A donor in an oblate valley and a parabolic well

The masses along x, y and z are 1, 1 and 0.5. In effective atomic units H = ½p_x² + ½p_y² + p_z² + 0.01z² − 1/r. Enclose E, the second level with L_z = m = 2 and even parity under z → −z, in the 3D continuum.

Bounds are rounded outwards (lower ones down, upper ones up). Gaps and percentages come from the printed numbers.

Without the attraction the spectrum starts at E₀ = 0.1, the zero-point energy of the well.

Lowering every inverse mass to 1 and dropping the harmonic term leaves a Coulomb level with n = 4, so E ≥ −1/(2·1·4²) ≥ −0.03125.

To prove E ≥ ε, show that H − ε has at most one negative eigenvalue. For a share t of the kinetic energy, write H − ε = [t(p² + λ²)/2 − 1/r] + W. The bracket is diagonal in the Sturmians, which are Coulomb functions with the common exponent λ and ⟨1/r⟩ = 1. Its entries are tλn − 1, with n = radial nodes + ℓ + 1, so only the first few are negative. W is a sum of squares ‖Xψ‖². Projecting each Xψ on a few Sturmians can only lower it, and leaves a finite matrix (Bazley–Fox).

Take t = 1, λ = 0.23 and ε = 0.02354, so that W = 0.5|p_z − 0.1iz|² + 0.005z² + 0.00001 in this sector, where |X|² means X†X. Drop the last term, which is positive. Let c₁ to c₈ be ψ's coefficients on (nℓ) = 3d, 4d, 5d, 5g, 6d, 6g, 7d, 7g. The bracket is nonnegative on all others, and on these it gives
  −0.31c₁² − 0.08c₂² + 0.15c₃² + 0.15c₄² + 0.38c₅² + 0.38c₆² + 0.61c₇² + 0.61c₈².
Projected on n ≤ 5, the term in |p_z − 0.1iz|² adds
  1.8614(c₁ − 1.4709c₂ + 0.89978c₃ + 2.4717c₄ − 0.22658c₅ − 0.85045c₆ + 0.015606c₇ + 0.054560c₈)²
  + 2.5514(c₂ − 1.8847c₃ − 1.0673c₄ + 1.2204c₅ + 2.7196c₆ − 0.26239c₇ − 0.91734c₈)².
The term in z² adds
  2.4657(c₁ − (√6/2)c₂ + (√21/7)c₃ + (5√7/7)c₄ − (√14/28)c₅ − (√70/14)c₆)²
  + 3.6985(c₂ − (3√14/7)c₃ − (10√42/63)c₄ + (3√21/14)c₅ + 2.1145c₆ − (√21/21)c₇ − (√2310/63)c₈)².
The sum has the diagonal 4.02, 13.9, 21.3, 27.1, 7.89, 38.0, 0.962, 4.92. Eliminating c₈ down to c₁ gives the pivots 4.92, 0.654, 6.34, 0.500, 10.4, 0.292, 8.5e-4, −3.98. With only one negative pivot, E ≥ 0.02354.

Now every square is projected on n ≤ N + 1 and ℓ ≤ max ℓ + 1. The upper bound is Rayleigh–Ritz's on n ≤ N, with its own λ, and both are checked in interval arithmetic.
N | max ℓ | functions | λ | t | lower | upper | gap/binding | seconds, given λ
4 | 3 | 2 | 0.5 | 0.29 | 0.047 | 0.21 | 4.3 | 0.05
5 | 4 | 4 | 0.5 | 0.27 | 0.051 | 0.125 | 2.0 | 0.05
7 | 6 | 9 | 0.5 | 0.24 | 0.0577 | 0.088 | 0.81 | 0.05
9 | 8 | 16 | 0.5 | 0.22 | 0.0605 | 0.075 | 0.39 | 0.05
12 | 11 | 30 | 0.6 | 0.16 | 0.06179 | 0.0682 | 0.17 | 0.06
16 | 15 | 56 | 0.6 | 0.16 | 0.06231 | 0.0639 | 0.042 | 0.07
22 | 19 | 108 | 0.8 | 0.1 | 0.062422 | 0.06279 | 0.0098 | 0.09
30 | 23 | 198 | 1 | 0.068 | 0.0624368 | 0.062517 | 0.0021 | 0.1
42 | 29 | 378 | 1.2 | 0.048 | 0.06243930 | 0.0624471 | 2.1e-4 | 0.3
57 | 37 | 684 | 1.5 | 0.031 | 0.06243947 | 0.06243982 | 9.3e-6 | 1
The binding energy obeys 0.03756018 ≤ E₀ − E ≤ 0.03756053, and relative gaps use its lower end. The earlier lower bounds fall short of the best upper one by 249% (heaviest mass) and 104% (the worked projection).

At N = 30 and ε = 0.0624368, W = 0.466(p_x² + p_y²) + 0.966|p_z − 0.1iz|² + 0.00034z² + 0.0001632. Without the term in p_x² + p_y², the bound is −0.19; without |p_z − 0.1iz|², the bound is 0.0532; without z², the bound is 0.0607.

Keeping only the lowest angular momenta, at N = 30 and the same λ, with t searched afresh:
max ℓ | its weight in ψ at N = 57 (uncertified) | lower | upper
2 | 0.5792 | 0.017 | 0.18
4 | 0.2185 | 0.038 | 0.110
6 | 0.1120 | 0.049 | 0.085
8 | 0.0520 | 0.0576 | 0.074
10 | 0.0225 | 0.06210 | 0.0681

The best Ritz function's moments (uncertified) are ⟨1/r⟩ ≈ 0.0714, ⟨x² + y²⟩ ≈ 370, ⟨z²⟩ ≈ 4.91, ⟨p_x² + p_y²⟩ ≈ 0.0674 and ⟨p_z²⟩ ≈ 0.0511.

Other levels, bounded the same way:
sector | level | lower | upper | level − E ≥ | ≤
m = 0, even in z | 1 | −0.370665 | −0.370659 | −0.433105 | −0.433098
m = 1, even in z | 1 | −0.050453 | −0.050450 | −0.112893 | −0.112889
m = 2, even in z | 1 | 0.029294 | 0.029296 | −0.033146 | −0.033143

Varying the coefficient of z²:
coefficient of z² | E₀ | binding at least | at most
0.0016 | 0.04 | 0.035627 | 0.035630
0.0064 | 0.08 | 0.037127 | 0.037130
0.01 | 0.1 | 0.037560 | 0.037561
0.0256 | 0.16 | 0.03825 | 0.03838